The ⁹M terms of h¹² with Coulomb repulsion on a sphere: a test of Hund's first rule by pair counting

Twelve electrons occupy the 22 states of one l = 5 shell, without spin–orbit coupling. With n_λ the number of pairs of orbital angular momentum λ,
H = 100 n₀ + 24 n₁ + 26 n₂ + n₃ + 4 n₄ − 11 n₅ − 5 n₆ − 16 n₇ − 5 n₈ − 14 n₉ + 21 n₁₀,
scaled and rounded from Coulomb repulsion on a sphere's surface, less its monopole part. Bound E, the lowest of the three ⁹M terms, and compare it with the term that Hund's rules pick.

Bounds are rounded outwards (lower ones down, upper ones up), the certificate's collected terms down, and the distance to Hund's term up. Gaps and percentages come from the printed numbers.

Hund's term ¹¹H occurs once and contains the determinant with m = 5, …, −5 up and m = 5 down. That has n₀ = 1/11, n₁ = 36/11, n₂ = 5/11, n₃ = 84/11, n₄ = 9/11, n₅ = 12, n₆ = 13/11, n₇ = 180/11, n₈ = 17/11, n₉ = 228/11 and n₁₀ = 21/11, so E(¹¹H) ≈ −547.18.

Minimizing ⟨H⟩ over mean n_λ ≥ 0, under conditions that every state obeys, bounds E from below. Of the 66 pairs, spin 4 makes Y = n₁ + n₃ + n₅ + n₇ + n₉ = S(S + 1)/2 + 3·12·10/8 = 55 triplets. L = 9 fixes X = 2 n₁ + 6 n₂ + 12 n₃ + 20 n₄ + 30 n₅ + 42 n₆ + 56 n₇ + 72 n₈ + 90 n₉ + 110 n₁₀ at 90 + 12·10·30 = 3690. So E ≥ −935.0, at n₆ = 91/15, n₇ = 55 and n₈ = 74/15. The squares of the charge and spin multipoles of rank k ≤ 10 can't be negative: G_k = 12 + 2 Σ R_k n_λ ≥ 0 and G′_k = 36 + 2 (Σ_(λ odd) − 3 Σ_(λ even)) R_k n_λ ≥ 0, with the 6j symbol R_k = 11(−1)^λ{5 5 λ; 5 5 k}. The ten holes form pairs too. In a channel of w = 2λ + 1 (singlet) or 3(2λ + 1) (triplet) states, reordering the operators counts h_λ = n_λ + w(1 − 2·12/22) ≥ 0 of them, so n₀ ≥ 1/11, n₁ ≥ 9/11, n₂ ≥ 5/11, n₃ ≥ 21/11, n₄ ≥ 9/11, n₅ ≥ 3, n₆ ≥ 13/11, n₇ ≥ 45/11, n₈ ≥ 17/11, n₉ ≥ 57/11 and n₁₀ ≥ 21/11. With v particles unpaired (the seniority), the quasi-spin Casimir gives n₀ = (12 − v)(12 − v)/44. The levels divide into 1 with v = 8 and 2 with v = 10, so n₀ ≤ 4/11.

Each step imposes the violated condition that raises the bound most. Only the closest runners-up are named, and bounds come from the unrounded minima.
1. G₂ = 12 + (390 n₀ + 351 n₁ + 277 n₂ + 176 n₃ + 60 n₄ − 55 n₅ − 149 n₆ − 198 n₇ − 174 n₈ − 45 n₉ + 225 n₁₀)/195 is −52.9 there. Imposing G₂ ≥ 0 gives E ≥ −662.4, at n₄ ≈ 9.69, n₅ ≈ 25.15, n₆ ≈ 1.31 and n₉ ≈ 29.85. In its place, G₇ (which was −22) would give −841.3, G₆ (which was −26) would give −863.7 and n₁₀ ≥ 21/11 would give −885.4.
2. G₄ = 12 + (234 n₀ + 156 n₁ + 36 n₂ − 69 n₃ − 107 n₄ − 60 n₅ + 36 n₆ + 96 n₇ + 36 n₈ − 108 n₉ + 36 n₁₀)/117 is −36.9 there. Imposing G₄ ≥ 0 gives E ≥ −559.5, at n₃ ≈ 16.40, n₆ ≈ 8.93, n₇ ≈ 17.16, n₉ ≈ 21.44 and n₁₀ ≈ 2.07. In its place, n₁₀ ≥ 21/11 would give −632.0, G₅ (which was −12) would give −637.1 and n₁ ≥ 9/11 would give −647.4.
3. G₆ = 12 + (13260 n₀ + 3978 n₁ − 5066 n₂ − 5032 n₃ + 2040 n₄ + 5015 n₅ − 1271 n₆ − 4878 n₇ + 4614 n₈ − 1665 n₉ + 225 n₁₀)/6630 is −20.1 there. Imposing G₆ ≥ 0 gives E ≥ −530.0, at n₁ ≈ 5.45, n₃ ≈ 5.82, n₅ ≈ 7.24, n₆ = 11, n₇ ≈ 10.43 and n₉ ≈ 26.07. In its place, n₅ ≥ 3 would give −551.6.
4. Imposing n₀ ≥ 1/11 gives E ≥ −524.7, at n₀ = 1/11, n₁ ≈ 5.31, n₃ ≈ 5.89, n₅ ≈ 7.23, n₆ = 120/11, n₇ ≈ 10.51 and n₉ ≈ 26.06. In its place, n₁₀ ≥ 21/11 would give −527.0.
5. Imposing n₁₀ ≥ 21/11 gives E ≥ −521.7, at n₀ = 1/11, n₁ ≈ 3.51, n₃ ≈ 7.06, n₅ ≈ 9.65, n₆ = 9, n₇ ≈ 12.04, n₉ ≈ 22.74 and n₁₀ = 21/11. In its place, n₂ ≥ 5/11 would give −522.6.
6. Imposing n₂ ≥ 5/11 gives E ≥ −519.7, at n₀ = 1/11, n₁ ≈ 3.32, n₂ = 5/11, n₃ ≈ 6.69, n₅ ≈ 10.00, n₆ = 94/11, n₇ ≈ 12.27, n₉ ≈ 22.71 and n₁₀ = 21/11. In its place, n₄ ≥ 9/11 would give −521.1.
7. Imposing n₄ ≥ 9/11 gives E ≥ −519.0, at n₀ = 1/11, n₁ ≈ 3.34, n₂ = 5/11, n₃ ≈ 6.35, n₄ = 9/11, n₅ ≈ 9.73, n₆ = 85/11, n₇ ≈ 12.96, n₉ ≈ 22.62 and n₁₀ = 21/11. In its place, G₅ (which was −7.8) would give −519.3.
8. G₅ = 12 − (156 n₀ + 78 n₁ − 22 n₂ − 72 n₃ − 40 n₄ + 33 n₅ + 59 n₆ − 6 n₇ − 66 n₈ + 45 n₉ − 9 n₁₀)/78 is −6.91 there. Imposing G₅ ≥ 0 gives E ≥ −518.6, at n₀ = 1/11, n₁ ≈ 2.74, n₂ = 5/11, n₃ ≈ 8.05, n₄ = 9/11, n₅ ≈ 9.27, n₆ ≈ 5.35, n₇ ≈ 13.51, n₈ ≈ 2.38, n₉ ≈ 21.43 and n₁₀ = 21/11. In its place, n₈ ≥ 17/11 would give −518.8.
Now all 31 hold. For a certificate, subtract the conditions with rounded multipliers, collect terms, and give all 66 pairs the lowest coefficient:
H ≥ H − 12.556 G₂ − 4.978 G₄ − 1.6713 G₆ − 58.332 h₀ − 1.3946 h₁₀ − 4.5275 h₂ − 0.76052 h₄ − 0.05073 G₅ + 9.5517 (Y − 55) − 0.0015001 (X − 3690)
≥ −740.235 + 3.358 n₀ + 3.358 n₁ + 3.358 n₂ + 3.358 n₃ + 3.358 n₄ + 3.358 n₅ + 3.358 n₆ + 3.358 n₇ + 3.358 n₈ + 3.358 n₉ + 3.358 n₁₀
≥ −740.235 + 66·3.358 ≥ −518.7. The unrounded certificate, which isn't printed, proves the stronger −518.6.

The best ⁹M vector in 12 determinants, with n_λ ≈ 0.09, 2.81, 0.62, 6.79, 1.55, 11.46, 2.44, 15.43, 2.63, 18.51, 3.66, gives E ≤ −474.3. Its excess of 44.4 over −518.7 comes from the certificate's terms (multiplier times value in the unrounded state), led by 12.556·1.60 for G₂ (45%), 4.978·3.09 for G₄ (35%), 1.6713·2.88 for G₆ (11%) and 1.3946·1.75 for h₁₀ (5%). The linear program (9 ms) leaves a gap of 61% of 72.9, that vector's distance to ¹¹H. For O cubic in the fermion operators, O†O + OO† ≥ 0 has no three-body part. These T1 and T2 conditions (0.2 s) raise the bound to −504.4 (gap 41%).
So 42.7 ≤ E − E(¹¹H) ≤ 72.9, with the lower bound from the run with T1 and T2, whose own certificate isn't printed. The ⁹M terms obey Hund's first rule, as is proved from step 3 on.

Lower and upper bounds on the lowest term of each of these types, measured from ¹¹H:
term | how many | linear program | + T1, T2 | at most
⁹H | 4 | 28.4 | 42.4 | 67.9
⁹I | 5 | 28.4 | 42.0 | 62.2
⁹K | 4 | 28.4 | 42.2 | 64.1
⁹L | 4 | 28.4 | 42.4 | 72.0
⁹M | 3 | 28.5 | 42.7 | 72.9
⁹N | 3 | 28.5 | 43.1 | 74.1
⁹O | 2 | 28.7 | 43.5 | 74.9
⁹Q | 2 | 29.0 | 44.0 | 71.2
⁹R | 1 | 29.3 | 44.6 | 81.3